Ising model on the pyrochlore lattice, with J₁, J₃′ and h

The infinite pyrochlore lattice has sites (0,0,0), (1,1,0), (1,0,1), (0,1,1), repeated with periods (2,2,0), (2,0,2) and (0,2,2), with metric R² = x² + y² + z². Each site has a spin σ = ±1, and H = Σ J σᵢσⱼ − Σ h σᵢ, counting each pair once, with couplings labelled by symmetry class.

class | R² | example | pairs per site
1 | 2 | (0,0,0) to (1,1,0) | 3
3′ | 8 | (0,0,0) to (2,2,0), a site at its midpoint | 3

Bound the ground-state energy per site, E₀, for (J₁, J₃′, h) = (3, 1, 15), (1, −1, 1), (4, −1, 9), (1, 1, 2), (−4, 1, 1) and (2, 1, 1).

With spatial averages M = ⟨σ⟩ and C = ⟨σᵢσⱼ⟩, the energy per site is E = 3J₁C₁ + 3J₃′C₃′ − hM. An inequality that holds in every state of a small cluster can be averaged over all the cluster's symmetry images. That makes it a linear constraint on these moments in any configuration, periodic or not. Below, a, b, c, … are the values on a cluster's sites, in order, and brackets give the classes of their pairs. Each step adds a constraint that the last optimum violates, and minimizes E again. The steps were picked from a wider search, with the final certificate known.

For (3, 1, 15), E = −15M + 9C₁ + 3C₃′. Term by term, E ≥ −27 at the moments (M, C₁, C₃′) = (1, −1, −1).
On the pair a (0,0,0), b (1,1,0) [in class 1], L₁ = ⟨(1−a)(1−b)⟩ = 1 − 2M + C₁ ≥ 0. It was −2 at the last optimum; now linear programming gives E ≥ −12 at (0, −1, −1).
On the equilateral triangle a (0,0,0), b (1,1,0), c (1,0,1) [all pairs in class 1], ⟨(a+b+c)²⟩ = 3 + 6C₁ ≥ 1, as the sum is odd, so L₂ = 1 + 3C₁ ≥ 0. It was −2; now E ≥ −11 at (1/3, −1/3, −1).
On (0,0,0), (2,2,0) [in class 3′], L₃ = ⟨(1−a)(1−b)⟩ = 1 − 2M + C₃′ ≥ 0. It was −2/3; now E ≥ −9 at (1/3, −1/3, −1/3).
On the regular tetrahedron a (0,0,0), b (1,1,0), c (1,0,1), d (0,1,1) [all pairs in class 1], ⟨(a+b+c+d−1)²⟩ = 5 − 8M + 12C₁ ≥ 1, so L₄ = 1 − 2M + 3C₁ ≥ 0. It was −2/3; now E ≥ −15/2 at (1/2, 0, 0).
The certificate is E + 15/2 = (9/4)L₁ + 3L₃ + (9/4)L₄, in which no term is negative. From above, a search of periodic cells suggests σ = −1 only at (0,0,0), (3,2,1), (1,3,2), (2,1,3), with periods (4,0,0), (0,4,0), (0,0,4) (16-site cell). Per cell 24 of 48 and 24 of 48 pairs are antiparallel, which matches the optimum, so E₀ = −15/2.
Relative to the ordering energy (a uniformly random configuration’s energy minus this one’s), 15/2, the gap went 260%, 60%, 47%, 20%, 0, and dropping one constraint reopens it to 20% (L₁), 40% (L₃) or 20% (L₄). For general couplings the multipliers are (3h − 6J₁ − 18J₃′)/4 on L₁, 3J₃′ on L₃ and (6J₁ + 6J₃′ − h)/4 on L₄. Varying h alone, the proof holds for 12 ≤ h ≤ 24. Above 24 the structure is beaten by σ = +1 everywhere, with moments (1, 1, 1).

For (1, −1, 1), E = −M + 3C₁ − 3C₃′. With L₁ to L₄, E ≥ −4 at (0, −1/3, 1).
The certificate is E + 4 = (1/2)L₂ + (1/2)L₄ + 3(1 − C₃′). Take σ = −1 only where x ≡ 1 mod 2 (4-site cell). Per cell 8 of 12 and 0 of 12 pairs are antiparallel, which matches the optimum, so E₀ = −4.
Relative to the ordering energy, 4, dropping one constraint reopens the gap to 25% (L₂) or 8.3% (L₄). As M = (1/2)L₂ − (1/2)L₄, any configuration within ε of E₀ has −ε ≤ M ≤ ε.

For (4, −1, 9), E = −9M + 12C₁ − 3C₃′. With L₁ to L₄, E ≥ −15/2 at (1/2, 0, 1).
The certificate is E + 15/2 = (3/4)L₁ + (15/4)L₄ + 3(1 − C₃′). Take σ = −1 only where x + y + z ≡ 0 mod 4 (4-site cell). Per cell 6 of 12 and 0 of 12 pairs are antiparallel, which matches the optimum, so E₀ = −15/2.
Relative to the ordering energy, 15/2, dropping one constraint reopens the gap to 6.7% (L₁) or 33% (L₄). For general couplings the multipliers are (3h − 6J₁)/4 on L₁, (6J₁ − h)/4 on L₄ and −3J₃′ on (1 − C₃′). Varying h alone, the proof holds for 8 ≤ h ≤ 24. Below 8 the structure is beaten by σ = −1 only where x ≡ 1 mod 2 (4-site cell), with moments (0, −1/3, 1). Above 24 it is beaten by σ = +1 everywhere, with moments (1, 1, 1).

For (1, 1, 2), E = −2M + 3C₁ + 3C₃′. With L₁ to L₄, E ≥ −4 at (0, −1/3, −1).
On (0,0,0), (1,1,0), (2,2,0) [ab, bc in class 1; ac in 3′], (a+b+c)² ≥ 1 gives L₅ = 1 + 2C₁ + C₃′ ≥ 0. It was −2/3; now E ≥ −3 at (0, 0, −1).
The certificate is E + 3 = L₃ + (3/2)L₅ + (1/2)(1 + C₃′). Take σ = −1 only at (0,0,0), (1,1,0), (−2,2,0), (−1,3,0), (1,0,1), (0,1,1), (3,2,1), (2,3,1), (0,−2,2), (−2,0,2), (3,1,2), (1,3,2), (0,−1,3), (−1,0,3), (2,1,3), (1,2,3), with periods (4,4,0), (4,0,4), (0,4,4) (32-site cell). Per cell 48 of 96 and 96 of 96 pairs are antiparallel, which matches the optimum, so E₀ = −3.
Relative to the ordering energy, 3, the gap went 33%, 0, and dropping one constraint reopens it to 33% (L₃) or 33% (L₅). The simpler choice of σ = −1 only at (0,0,0), (1,1,0), (0,4,0), (0,1,1), (3,2,1), (2,3,1), (1,3,2), (1,2,3), with periods (2,0,2), (2,4,−2), (−2,4,2) (16-site cell) has moments (0, −1/6, −2/3), so the certificate's nonzero terms are L₃ = 1/3 and 1 + C₃′ = 1/3, and it lies 1/3 + (1/2)·(1/3) = 1/2 above the lower bound.

For (−4, 1, 1), E = −M − 12C₁ + 3C₃′. With L₁ to L₅, E ≥ −15 at (0, 1, −1).
On the sites of L₅, (a−b+c)² ≥ 1 gives L₆ = 1 − 2C₁ + C₃′ ≥ 0. It was −2; now E ≥ −10 at (1, 1, 1).
The certificate is E + 10 = (1/2)L₃ + (5/2)L₆ + 7(1 − C₁). Take σ = +1 everywhere. Per cell 0 of 12 and 0 of 12 pairs are antiparallel, which matches the optimum, so E₀ = −10.
Relative to the ordering energy, 10, the gap went 50%, 0, and dropping one constraint reopens it to 50% (L₆). Dropping just L₃ costs nothing. As C₃′ = 1 + L₆ − 2(1 − C₁), and C₃′ ≤ 1 always, any configuration within ε of E₀ has 1 − (2/7)ε ≤ C₃′ ≤ 1.

For (2, 1, 1), E = −M + 6C₁ + 3C₃′. With L₁ to L₆, E ≥ −16/5 at (1/5, −1/5, −3/5).
On a cluster of 18 sites, optimized weights (not listed), checked on all 2¹⁸ states, give L₇ = 19 − 12M + 34C₁ + 19C₃′ ≥ 0. It was −8/5; now E ≥ −34/11 at (1/11, −3/11, −5/11).
The certificate is E + 34/11 = (1/11)L₄ + (75/44)L₅ + (3/44)L₇. Take σ = −1 only where 2x + y ≡ 0, 3 mod 4 (8-site cell). Per cell 16 of 24 and 16 of 24 pairs are antiparallel, and the moments are (0, −1/3, −1/3), so −34/11 ≤ E₀ ≤ −3. The gap, (3/44)·(4/3) = 1/11, comes from L₇ = 4/3. The search did not close it.
Relative to the ordering energy, 3, the gap went 6.7%, 3.0%, and dropping one constraint widens it to 3.7% (L₄), 35% (L₅) or 6.7% (L₇). The simpler choice of σ = −1 only where x ≡ 1 mod 2 (4-site cell) has moments (0, −1/3, 1), so the certificate's nonzero terms are L₅ = 4/3 and L₇ = 80/3, and it lies (75/44)·(4/3) + (3/44)·(80/3) = 45/11 above the lower bound.

The searches whose results were kept took 2 s.